Random isotopes in a harmonic hexagonal diamond lattice: the zero-point energy

Atoms of mass 1 on the infinite hexagonal diamond lattice (puckered honeycomb layers, joined by axial bonds) have one displacement x each. A site has 3 layer bonds and 1 axial bond. A bond costs ½K(x_i − x_j)², with K = 2 (layer) and 1 (axial). Independently, with probability 1/2, each atom has its mass multiplied by 3.
Bound the quantum ground-state energy per atom, e, with ħ = 1.

Bounds and ranges, including those in percent, are rounded outwards (lower ends down, upper ends up). Gaps and other percentages come from the printed bounds.

Let ξ = 1 or 1/3 be the factor on an atom's inverse mass, so that ξ_k = ⟨ξᵏ⟩ = 2/3, 5/9, 14/27, 41/81, 122/243. With D the force-constant matrix in mass-weighted coordinates, e = ½ tr √D per atom. This is 1.26877 to 1.26885 if every ξ = 1, and 0.73252 to 0.73257 if every ξ = 1/3. It is jointly concave in the ξ's and, as a trace norm, jointly convex in their square roots. By Jensen's inequality, the uniform crystal with ξ = 2/3 gives e ≤ 1.0361, and that with ξ = 0.622 ≤ ⟨√ξ⟩² gives e ≥ 1.0006. The latter is also the energy of two pure domains, up to rounding.

At most μ₀ = 1 mode per atom can have ω > 0. The moments μ_k = tr Dᵏ per atom are sums over closed walks on the atoms. Staying has the weight 7/m, and stepping along a bond −K/m. Using one atom j times brings a factor ξ_j:
μ₁ = 7ξ₁ = 14/3
μ₂ = 49ξ₂ + 13ξ₁² = 33
μ₃ = 343ξ₃ + 273ξ₁ξ₂ = 7532/27
μ₄ = 2401ξ₄ + 2548ξ₁ξ₃ + 1323ξ₂² + 240ξ₁²ξ₂ = 69220/27
μ₅ = 16807ξ₅ + 22295ξ₁ξ₄ + 24010ξ₂ξ₃ + 4200ξ₁²ξ₃ + 4200ξ₁ξ₂² = 6004544/243

Now 2e sums ω over the modes, and μ_k sums ω²ᵏ. By Hölder's inequality, e ≤ ½√(μ₀μ₁) ≤ 1.0802 and e ≥ ½√(μ₁³/μ₂) ≥ 0.8774. Polynomials that are nonnegative for ω ≥ 0 and have no odd power beyond ω, summed over the modes, do better:
(ω − 1.5)²(ω − 3)²(ω² + 9ω + 24.75) = ω⁶ − 27ω⁴ + 379.6875ω² − 820.125ω + 501.1875 ≥ 0, so 1640.25e ≤ 501.1875μ₀ + 379.6875μ₁ − 27μ₂ + μ₃, or e ≤ 1.0127.
ω(ω − 2)²(ω − 3)²(31ω³ + 310ω² + 1111ω + 1500) = 31ω⁸ − 842ω⁶ + 8623ω⁴ − 50004ω² + 54000ω ≥ 0, so 108000e ≥ 50004μ₁ − 8623μ₂ + 842μ₃ − 31μ₄, or e ≥ 0.9648.

Such polynomials with n double roots need the moments up to μ_2n, and the best roots are Gauss nodes. The moments are exact, from an expansion in the fluctuations of ξ with the listed number of terms.
n | μ_2n/μ_(2n−1) | terms | e ≥ | e ≤ | gap/upper bound | seconds from n − 1 to n
2 | 9.19 | 224 | 0.9680 | 1.0126 | 4.4% | 0.003
3 | 9.95 | 1460 | 0.9903 | 1.0056 | 1.5% | 0.007
4 | 10.4 | 8792 | 0.9971 | 1.0037 | 0.66% | 0.02
5 | 10.7 | 51578 | 0.9997 | 1.0031 | 0.34% | 0.09
6 | 10.9 | 298164 | 1.00093 | 1.00274 | 0.18% | 0.7
7 | 11.1 | 1702206 | 1.00151 | 1.00261 | 0.11% | 7
In all, 1.00151 ≤ e ≤ 1.00261.

The random mixture lies 0.07% to 0.20% above two pure domains, so zero-point motion strictly favours demixing. At other probabilities, with n = 6 or the domains for the lower bound:
probability | μ₁ | μ₂ | e ≥ | e ≤ | excess over domains
0.1 | 98/15 | 12593/225 | 1.21514 (domains) | 1.21606 | at most 0.076%
0.25 | 35/6 | 1697/36 | 1.13489 | 1.13634 | 0.009% to 0.144%
0.75 | 3.5 | 235/12 | 0.86658 (domains) | 0.86824 | at most 0.20%
0.9 | 2.8 | 11.88 | 0.78614 (domains) | 0.78712 | at most 0.13%